Barta's bound for the Heisenberg model on a 12-site fragment of the simple cubic lattice

For 12 spins 1/2, H = Σ Sᵢ·Sⱼ over 18 bonds: 1–2, 1–3, 1–7, 2–4, 2–8, 3–4, 3–9, 4–10, 5–6, 5–7, 6–8, 7–8, 7–9, 8–10, 9–10, 9–11, 10–12, 11–12. Bound the lowest energy E with total Sᶻ = 0, and the step from E to the lowest energy with Sᶻ = 1.

Bounds are rounded outwards (lower ones down, upper ones up) unless marked “about”. Errors and the step's range come from the printed bounds.

Rotating the sublattice {1,4,5,8,9,12} by π about z (Marshall) makes every exchange element −1/2, so E ≥ min Hψ/ψ for any ψ > 0 on the 924 configurations with 6 spins down. By Lieb–Mattis the ground state has spin (6 − 6)/2 = 0, so E is its energy. If a counts antiparallel bonds, ψ = 1 has Hψ/ψ = 4.5 − a. As a is at most 18 and averages 18×2×6×6/(12×11) = 108/11, −13.5 ≤ E ≤ −5.318.

Take ψ = tᵃ with t = 1.29. Exchanging an antiparallel bond's spins adds −½t^(the change in a) to the diagonal energy. The worst configuration at each a:
a | configurations | down spins of the worst | Hψ/ψ
18 | 2 | {2,3,6,7,10,11} | −4.5 − ½(2t⁻² + 8t⁻⁴ + 4t⁻⁵ + 4t⁻⁶) ≥ −7.540
16 | 4 | {1,4,5,8,9,11} | −3.5 − ½(t² + 2t⁻² + 2t⁻³ + 8t⁻⁴ + 2t⁻⁵ + t⁻⁶) ≥ −7.232
14 | 30 | {2,3,5,8,10,11} | −2.5 − ½(t² + 3 + 7t⁻² + 2t⁻³ + t⁻⁴) ≥ −7.582
13 | 32 | {2,3,4,6,7,11} | −2 − ½(t⁵ + 1 + 2t⁻¹ + 5t⁻² + 3t⁻⁴ + t⁻⁵) ≥ −7.246
12 | 114 | {2,3,6,7,9,11} | −1.5 − ½(t⁶ + t² + 1 + 6t⁻² + 2t⁻³ + t⁻⁴) ≥ −7.586
11 | 136 | {2,3,4,5,8,11} | −1 − ½(t³ + t² + t + 6 + 2t⁻²) ≥ −7.152
10 | 170 | {2,4,5,8,10,11} | −0.5 − ½(2t⁴ + 2t² + 4 + 2t⁻²) ≥ −7.535
9 | 216 | {4,5,7,8,9,10} | −½(t⁵ + t⁴ + t² + 2t + 4) ≥ −7.293
8 | 124 | {1,3,6,7,9,11} | 0.5 − ½(t⁶ + 2t⁴ + 2t² + 2 + t⁻²) ≥ −7.538
7 | 64 | {1,3,4,5,7,9} | 1 − ½(t⁶ + 4t² + t + 1) ≥ −5.778
6 | 30 | {1,3,5,7,9,11} | 1.5 − ½(2t⁶ + 2t⁴ + 2t²) ≥ −7.542
4 | 2 | {1,2,5,6,7,8} | 2.5 − ½(2t⁶ + 2t⁴) ≥ −4.878
So E ≥ −7.586. Raising t worsens the row a = 12, and lowering it a = 14. Numerically, those values of a hold 22% and 21% of the true state's weight.

For comparison, H is the sum of the stars of 2, 3 and 4 bonds around {1,4,5,8,9,12}, with the minima −(2 + 2)/4, −(3 + 2)/4 and −(4 + 2)/4, so E ≥ −2×1 − 2×1.25 − 2×1.5 = −7.5.

The eigenvector certifies −6.98971 ≤ E ≤ −6.98970. Barta's and Rayleigh's bounds, each optimized, with parameters counted after symmetry and errors relative to that upper end:
  tᵃ (1 parameter): −7.583 (8.5%) and −6.708 (4.0%)
  a factor per bond (7 parameters): −7.471 (6.9%) and −6.858 (1.9%)
  + pairs at distance 2 (14 parameters): −7.305 (4.5%) and −6.946 (0.63%)
  + all pairs (18 parameters): −7.242 (3.6%) and −6.960 (0.42%)
Rayleigh's best t is about 1.387, and at its unrounded value Barta's bound is about −11.2.

With 5 spins down, such functions give [−6.644, −6.345]. So by them alone the singlet–triplet gap lies between −6.644 + 6.96 = 0.316 and −6.345 + 7.242 = 0.897. That sector's eigenvector certifies [−6.36508, −6.36507], and the two eigenvectors narrow the difference to [0.62462, 0.62464].